Casimir inequalities for a spin-½ Heisenberg strip with four sites, two squares and three pentagons per cell

Each cell n ∈ ℤ has spins aₙ, bₙ, cₙ and dₙ of length ½ (ħ = 1), and

H = Σₙ [2 (aₙ·cₙ + cₙ·aₙ₊₁ + aₙ·dₙ + bₙ·aₙ₊₁) + bₙ·dₙ + 4 (cₙ·bₙ₊₁ + dₙ·cₙ₊₁)].

Bound the ground-state energy per cell, e, in exact rationals by adding angular momenta.

Bounds and percentage ranges are rounded outwards (lower ends down, upper ends up). The gap and percentages come from the printed bounds.

Averaged over n, let x = ⟨aₙ·cₙ + cₙ·aₙ₊₁⟩/2, y = ⟨aₙ·dₙ + bₙ·aₙ₊₁⟩/2, z = ⟨bₙ·dₙ⟩ and u = ⟨cₙ·bₙ₊₁ + dₙ·cₙ₊₁⟩/2, so that e = 4x + 4y + z + 8u. A block here is two groups of spins, with one coupling inside each and one between them. The pairs in a group of total length A add up to [A(A + 1) − Σs(s + 1)]/2, and groups of lengths A ≥ B have a scalar product in [−B(A + 1), AB]. A block's lowest level, averaged over its images under the lattice's symmetries, is a linear inequality on the means, and a linear program combines these.

Single bonds give x ≥ −3/4, y ≥ −3/4, z ≥ −3/4 and u ≥ −3/4, so e ≥ −3 − 3 − 3/4 − 6 = −51/4 = −12.75.

Blocks of three spins:
- c₁·(a₁ + a₂) ≥ −½×(1 + 1), so x ≥ −1/2 (the last optimum had −3/4).
- a₂·(b₁ + d₂) ≥ −½×(1 + 1), so y ≥ −1/2 (was −3/4).
- d₁·(b₁ + c₂) ≥ −½×(1 + 1), so z + u ≥ −1 (was −3/2).
- c₂·(d₁ + b₃) ≥ −½×(1 + 1), so u ≥ −1/2 (was −3/4).
Then e = 4x + 4y + (z + u) + 7u ≥ −2 − 2 − 1 − 7/2 = −17/2 = −8.5. An optimal point is x = −1/2, y = −1/2, z = −1/2, u = −1/2.

Blocks of four spins:
- a₂·(b₁ + c₁ + d₂) ≥ −½×(3/2 + 1), so x + 2y ≥ −5/4 (was −3/2).
- c₂·(d₁ + a₂ + b₃) ≥ −½×(3/2 + 1), so x + 2u ≥ −5/4 (was −3/2).
- d₁·(a₁ + b₁ + c₂) ≥ −½×(3/2 + 1), so y + z + u ≥ −5/4 (was −3/2).
Then e = (3/2)(x + 2y) + (5/2)(x + 2u) + (y + z + u) + 2u ≥ −15/8 − 25/8 − 5/4 − 1 = −29/4 = −7.25. An optimal point is x = −1/4, y = −1/2, z = −1/4, u = −1/2. Such blocks of five or six gain nothing in x, y, z and u alone.

Bring in the uncoupled p = ⟨bₙ·cₙ + cₙ·dₙ⟩/2, q = ⟨bₙ·cₙ₊₁ + cₙ·dₙ₊₁⟩/2 and r = ⟨bₙ·dₙ₊₁⟩, which must cancel in the end:
- With b₁ + c₁ + d₂ of length ½ or 3/2, 3 a₂·(b₁ + c₁ + d₂) + b₁·c₁ + b₁·d₂ + c₁·d₂ is at least −9/4 − 3/4 = −3 or −15/4 + 3/4 = −3, so 3x + 6y + p + q + r ≥ −3.
- With b₁ + d₁ of length 0 or 1, −2 c₁·(b₁ + d₁) + b₁·d₁ is at least 0 − 3/4 = −3/4 or −1 + 1/4 = −3/4, so z − 4p ≥ −3/4.
- With b₁ + c₁ of length 0 or 1, −2 d₂·(b₁ + c₁) + b₁·c₁ is at least 0 − 3/4 = −3/4 or −1 + 1/4 = −3/4, so p − 2q − 2r ≥ −3/4.
Then e = (8/15)(3x + 6y + p + q + r) + (12/5)(x + 2u) + (4/5)(y + z + u) + (1/5)(z − 4p) + (12/5)u + (4/15)(p − 2q − 2r) ≥ −8/5 − 3 − 1 − 3/20 − 6/5 − 1/5 = −143/20 = −7.15. An optimal point is x = −1/4, y = −7/15, z = −17/60, u = −1/2, p = 7/60, q = 11/60, r = 1/4.

All two-group blocks of up to six among seven consecutive spins (ordered a₁, b₁, c₁, d₁, a₂, …), with 15 unknowns, give e ≥ −6.8846 from 15 inequalities, a separate certificate that is not printed. The uncoupled p, q and r were picked with hindsight, by trying subsets of the means in this program's certificate.

From above, take products of blocks in which two groups at full length are coupled to their least total spin. The projection theorem gives the moments, and a bond between blocks has their product. Periods of 1 and 2 cells were searched.
- Single spins, repeated every cell: point a₁, b₁, d₁ up and c₁ down. Then x = −1/4, y = 1/4, z = 1/4 and u = −1/4, so e ≤ −7/4 = −1.75.
- Pairs, repeated every cell: couple b₁ with a₂ to a singlet, so that ⟨b₁·a₂⟩ = −3/4; likewise d₁ with c₂. Then x = 0, y = (0 − 3/4)/2 = −3/8, z = 0 and u = (0 − 3/4)/2 = −3/8, so e ≤ −9/2 = −4.5.
- Up to four spins, repeated every cell: couple a₁ + c₂ (spin 1) with d₁ + b₃ (spin 1) to a singlet, so that, for example, ⟨a₁·d₁⟩ = −1/2. Then x = 0, y = (−1/2 + 0)/2 = −1/4, z = 0 and u = −1/2, so e ≤ −5.

Numerically, weighted clusters of 13 spins certify e ≥ −6.216 (0.8 s for the best cluster tried), and a matrix-product state of bond dimension 32 certifies e ≤ −5.835 (1 s). The gap between the rational bounds −6.8846 (from all two-group blocks) and −5 is 1.88, about 32% of |e| ≈ 5.835. By the numerical bounds, the rational lower bound's own error is 35 to 56% of that gap.

The matrix-product state has x = −0.1497, y = −0.3686, z = −0.1703, u = −0.4490, p = 0.0595, q = 0.1069 and r = 0.1413 (uncertified). Its excess over −143/20, which includes its own error, is the sum of each inequality's slack times its multiplier:

inequality | slack | multiplier | product
3x + 6y + p + q + r ≥ −3 | 0.6470 | 8/15 | 0.3451
x + 2u ≥ −5/4 | 0.2023 | 12/5 | 0.4855
y + z + u ≥ −5/4 | 0.2621 | 4/5 | 0.2097
z − 4p ≥ −3/4 | 0.3417 | 1/5 | 0.0683
u ≥ −1/2 | 0.0510 | 12/5 | 0.1224
p − 2q − 2r ≥ −3/4 | 0.3131 | 4/15 | 0.0835

These products, from the rounded means, add up to 1.3145.

With coupling J on the u bonds, e = 4x + 4y + z + 2Ju. Keep to coupled pairs. Other blocks then matter too:
- d₁·(a₁ + b₁) ≥ −½×(1 + 1), so y + z ≥ −1.
- a₂·(b₁ + c₁ + c₂ + d₂) ≥ −½×(2 + 1), so x + y ≥ −3/4.
- a₂·(b₁ + c₁ + c₂) ≥ −½×(3/2 + 1), so 2x + y ≥ −5/4.
- c₂·(d₁ + a₂ + a₃ + b₃) ≥ −½×(2 + 1), so x + u ≥ −3/4.

J | optimal x, y, z, u | e ≥
0 to 1 | −1/2, −1/4, −3/4, −1/4 | −15/4 − (1/2)J
1 to 8 | −1/4, −1/2, −1/4, −1/2 | −13/4 − J